Half molecule, half atom: a lower bound for masses 1, 0.8 and 1 and charges −1, −1 and 2

In the 3D continuum (ħ = 1), three particles with masses 1, 0.8 and 1 and charges −1, −1 and 2 have
H = p₁²/2 + 5p₂²/8 + p₃²/2 + 1/r₁₂ − 2/r₁₃ − 2/r₂₃.
E is the bottom of the spectrum at zero total momentum, with no exchange symmetry imposed.

Final and intermediate bounds are rounded outwards (lower ones down, upper ones up), with their coefficients and those of P rounded in the safe direction. Gaps come from the printed bounds.

1. The split. H is the sum of a molecule with 1 and 2 fixed and an atom with 3 fixed, so E is at least the sum of their lowest energies:
H′ = p₃²/2 + 1.04(0.95/r₁₂ − 1/r₁₃ − 1/r₂₃),
H″ = p₁²/2 + 5p₂²/8 + 0.012/r₁₂ − 0.96/r₁₃ − 0.96/r₂₃.
By scaling, H′ is at least 1.04² times the least value of ε + 0.95/R, where ε is the lowest level of h = −∇²/2 − 1/r₁ − 1/r₂ with centres R apart.

2. The molecule at a few distances. Put ξ = (r₁ + r₂)/R, η = (r₂ − r₁)/R, x = η² and ψ = (ξ + c)^σ·e^(−pξ)P(x), with σ = 2R/(2p) − 1. Then hψ/ψ + 2p²/R² = (GP/P − f)/(2r₁r₂), where y = 1/(ξ + c),
f = σ[2pc + σ + 1 − 2(p(c² − 1) + cσ)y + (σ − 1)(c² − 1)y²] and GP = (1 − x)(p²P − 2P′ − 4xP″) + 4xP′.
By Barta's inequality, P > 0 and GP ≥ P·max f prove that h is at least −2p²/R². P comes from the power series, and a polynomial is nonnegative on [0, 1] if its coefficients' running sums are.
R = 1.4, p = 1.14: σ = 2.8/2.28 − 1 ≈ 0.22807, and c = 0.9 gives f ≤ 0.749 + 0.006y + 0.034y² ≤ 0.762 for 0 < y ≤ 1/1.9. P = 1 + 0.26x has GP − 0.762P = 0.0176 + 0.400176x − 0.337896x² ≥ 0. So R²ε ≥ −2.5992.
R = 3.1, p = 2.09: σ = 6.2/4.18 − 1 ≈ 0.48325, and c = 0.9 gives f ≤ 2.535 − 0.036y + 0.048y² ≤ 2.535 for 0 < y ≤ 1/1.9. P = 1 + 0.91x + 0.23x² has GP − 2.535P = 0.0131 + 0.000021x + 1.046642x² − 1.004663x³ ≥ 0. So R²ε ≥ −8.7362.
R = 6.8, p = 3.9: σ = 13.6/7.8 − 1 ≈ 0.74359, and c = 0.9 gives f ≤ 6.517 + 0.107y + 0.037y² ≤ 6.584 for 0 < y ≤ 1/1.9. P = 1 + 4.31x + 3.98x² + 1.61x³ + 0.37x⁴ has GP − 6.584P = 0.006 + 0.06806x + 0.07638x² + 0.25206x³ + 5.34352x⁴ − 5.6277x⁵ ≥ 0. So R²ε ≥ −30.42.

3. Between them. R²ε is concave, since in units of R the operator R²h is linear in R. So it lies above its chords, and for U = ε + 0.95/R:
R ≤ 0.71: the united atom gives R²ε ≥ −2R², and U ≥ −0.662.
0.71 to 1.4: R²ε ≥ 0.629 − 2.306R, so U ≥ 0.629/R² − 1.356/R ≥ −0.731, with the minimum at R ≈ 0.928.
1.4 to 3.1: R²ε ≥ 2.454 − 3.61R, so U ≥ 2.454/R² − 2.66/R ≥ −0.721, with the minimum at R ≈ 1.85.
3.1 to 6.8: R²ε ≥ 9.432 − 5.861R, so U ≥ 9.432/R² − 4.911/R ≥ −0.640, with the minimum at R ≈ 3.84.
R ≥ 6.8: ε rises with R (Lieb and Simon), so U ≥ −30.42/6.8² ≥ −0.658.
So H′ ≥ −1.04²·0.731 ≥ −0.791.

4. The atom. Without 0.012/r₁₂ the ground state is exp(−0.96r₁₃ − 0.768r₂₃), at −0.4608 − 0.36864 = −0.82944, and the next level is 0.27648 higher. The bare ground state has ⟨r₁₂⟩ = 3/1.92 + 3/1.536 − (3·0.96² + 7·0.96·0.768 + 3·0.768²)/(2·1.728³) ≤ 2.577, so by Cauchy–Schwarz 0.012/r₁₂ is at least 0.012/2.577 times its projector. That lifts this one state and leaves the next level where it is.
H″ ≥ −0.82944 + min(0.012/2.577, 0.27648) ≥ −0.825. Together, E ≥ −0.791 − 0.825 = −1.616.

5. Bazley's bound on the whole of H. With p₃² dropped, the bare state exp(−2r₁₃ − 1.6r₂₃) has ⟨r₁₂⟩ ≤ 1.237, and the same projection gives E ≥ −3.6 + min(1/1.237, 1.2) ≥ −2.792.

6. A trial state. Any state's mean energy bounds E from above. Put r₁₂ = x + y, r₁₃ = x + z, r₂₃ = y + z, with volume r₁₂r₁₃r₂₃ dx dy dz. For the weight exp(−αx − βy − γz), let Π = αβγ. In units of 1/Π³, the overlap (the integral of 1) is 2(α + β + γ)(αβ + αγ + βγ) − 4Π, and the integral of 1/r₁₂ is 2α²β² + (α + β + γ)Π. By parts, ψ = e^(−F) has ⟨p²⟩ = ⟨∇²F⟩/2. Take ψ = exp(−r₁₂/2 − 4r₁₃ − 3r₂₃).
ψ² has (α, β, γ) = (9, 7, 14), Π = 882 and overlap 2·30·287 − 4·882 = 13692. 1/r₁₂ gives 2·63² + 26460 = 34398, 1/r₁₃ gives 2·126² + 26460 = 58212 and 1/r₂₃ gives 2·98² + 26460 = 45668.
Then p₁² gives (1/2)·34398 + 4·58212 = 250047, p₂² gives (1/2)·34398 + 3·45668 = 154203 and p₃² gives 4·58212 + 3·45668 = 369852. The kinetic energy is (1/2)·250047 + (5/8)·154203 + (1/2)·369852 = 3250611/8 and the net attraction is −34398 + 2·58212 + 2·45668 = 173362.
Multiplying the exponents by λ gives ⟨H⟩ ≤ 29.677λ² − 12.661λ. At λ ≈ 0.2133, E ≤ −12.661²/(4·29.677) ≤ −1.350.

Result: −1.616 ≤ E ≤ −1.350. Relative to the trial state's total binding, 1.350, the gaps are 19.7% (molecule plus atom) and 107% (Bazley). A large basis gives −1.388 (uncertified), 0.228 above the lower bound and 0.038 below the upper.

Second case. Three particles with masses 1, 0.8 and 1 and charges −1, −1 and 4 have
H = p₁²/2 + 5p₂²/8 + p₃²/2 + 1/r₁₂ − 4/r₁₃ − 4/r₂₃.

1. The split.
H′ = p₃²/2 + 1.76(0.55/r₁₂ − 1/r₁₃ − 1/r₂₃),
H″ = p₁²/2 + 5p₂²/8 + 0.032/r₁₂ − 2.24/r₁₃ − 2.24/r₂₃.
By scaling, H′ is at least 1.76² times the least value of ε + 0.55/R, where ε is the lowest level of h = −∇²/2 − 1/r₁ − 1/r₂ with centres R apart.

2. The molecule at a few distances.
R = 0.64, p = 0.582: σ = 1.28/1.164 − 1 ≈ 0.099656, and c = 0.94 gives f ≤ 0.2187 − 0.0051y + 0.0105y² ≤ 0.2189 for 0 < y ≤ 1/1.94. P = 1 + 0.059x has GP − 0.2189P = 0.001824 + 0.022345616x − 0.019984716x² ≥ 0. So R²ε ≥ −0.677448.
R = 1, p = 0.856: σ = 2/1.712 − 1 ≈ 0.16822, and c = 0.92 gives f ≤ 0.4615 − 0.0078y + 0.0215y² ≤ 0.4633 for 0 < y ≤ 1/1.92. P = 1 + 0.134x has GP − 0.4633P = 0.001436 + 0.107368424x − 0.098186624x² ≥ 0. So R²ε ≥ −1.465472.
R = 1.5, p = 1.19: σ = 3/2.38 − 1 ≈ 0.26050, and c = 0.9 gives f ≤ 0.887 − 0.004y + 0.037y² ≤ 0.896 for 0 < y ≤ 1/1.9. P = 1 + 0.26x + 0.02x² has GP − 0.896P = 0.0001 + 0.039126x + 0.042216x² − 0.028322x³ ≥ 0. So R²ε ≥ −2.8322.
R = 1.9, p = 1.43: σ = 3.8/2.86 − 1 ≈ 0.32867, and c = 0.9 gives f ≤ 1.283 − 0.015y + 0.042y² ≤ 1.287 for 0 < y ≤ 1/1.9. P = 1 + 0.378x + 0.042x² has GP − 1.287P = 0.0019 + 0.0055862x + 0.0988596x² − 0.0858858x³ ≥ 0. So R²ε ≥ −4.0898.
R = 2.7, p = 1.88: σ = 5.4/3.76 − 1 ≈ 0.43617, and c = 0.9 gives f ≤ 2.103 − 0.030y + 0.047y² ≤ 2.103 for 0 < y ≤ 1/1.9. P = 1 + 0.71x + 0.14x² has GP − 2.103P = 0.0114 + 0.061894x + 0.490972x² − 0.494816x³ ≥ 0. So R²ε ≥ −7.0688.

3. Between them. R²ε is concave, since in units of R the operator R²h is linear in R. So it lies above its chords, and for U = ε + 0.55/R:
R ≤ 0.52: the united atom gives R²ε ≥ −2R², and U ≥ −0.943.
0.52 to 0.64: R²ε ≥ 0.051 − 1.139R, so U ≥ 0.051/R² − 0.589/R ≥ −0.945, with the minimum at R = 0.52.
0.64 to 1: R²ε ≥ 0.723 − 2.189R, so U ≥ 0.723/R² − 1.639/R ≥ −0.929, with the minimum at R ≈ 0.882.
1 to 1.5: R²ε ≥ 1.268 − 2.734R, so U ≥ 1.268/R² − 2.184/R ≥ −0.941, with the minimum at R ≈ 1.16.
1.5 to 1.9: R²ε ≥ 1.883 − 3.144R, so U ≥ 1.883/R² − 2.594/R ≥ −0.893, with the minimum at R = 1.5.
1.9 to 2.7: R²ε ≥ 2.985 − 3.724R, so U ≥ 2.985/R² − 3.174/R ≥ −0.844, with the minimum at R = 1.9.
R ≥ 2.7: ε rises with R (Lieb and Simon), so U ≥ −7.0688/2.7² ≥ −0.970.
So H′ ≥ −1.76²·0.970 ≥ −3.005.

4. The atom. Without 0.032/r₁₂ the ground state is exp(−2.24r₁₃ − 1.792r₂₃), at −2.5088 − 2.00704 = −4.51584, and the next level is 1.50528 higher. The bare ground state has ⟨r₁₂⟩ = 3/4.48 + 3/3.584 − (3·2.24² + 7·2.24·1.792 + 3·1.792²)/(2·4.032³) ≤ 1.105, so by Cauchy–Schwarz 0.032/r₁₂ is at least 0.032/1.105 times its projector.
H″ ≥ −4.51584 + min(0.032/1.105, 1.50528) ≥ −4.487. Together, E ≥ −3.005 − 4.487 = −7.492.

5. Bazley's bound on the whole of H. With p₃² dropped, the bare state exp(−4r₁₃ − 3.2r₂₃) has ⟨r₁₂⟩ ≤ 0.6183, and the same projection gives E ≥ −14.4 + min(1/0.6183, 4.8) ≥ −12.783.

6. A trial state. Take ψ = exp(−r₁₂/2 − 5r₁₃/2 − 2r₂₃).
ψ² has (α, β, γ) = (6, 5, 9), Π = 270 and overlap 2·20·129 − 4·270 = 4080. 1/r₁₂ gives 2·30² + 5400 = 7200, 1/r₁₃ gives 2·54² + 5400 = 11232 and 1/r₂₃ gives 2·45² + 5400 = 9450.
Then p₁² gives (1/2)·7200 + (5/2)·11232 = 31680, p₂² gives (1/2)·7200 + 2·9450 = 22500 and p₃² gives (5/2)·11232 + 2·9450 = 46980. The kinetic energy is (1/2)·31680 + (5/8)·22500 + (1/2)·46980 = 106785/2 and the net attraction is −7200 + 4·11232 + 4·9450 = 75528.
Multiplying the exponents by λ gives ⟨H⟩ ≤ 13.087λ² − 18.511λ. At λ ≈ 0.7072, E ≤ −18.511²/(4·13.087) ≤ −6.545.

Result: −7.492 ≤ E ≤ −6.545. Relative to the trial state's total binding, 6.545, the gaps are 14.5% (molecule plus atom) and 95.3% (Bazley). A large basis gives −6.637 (uncertified).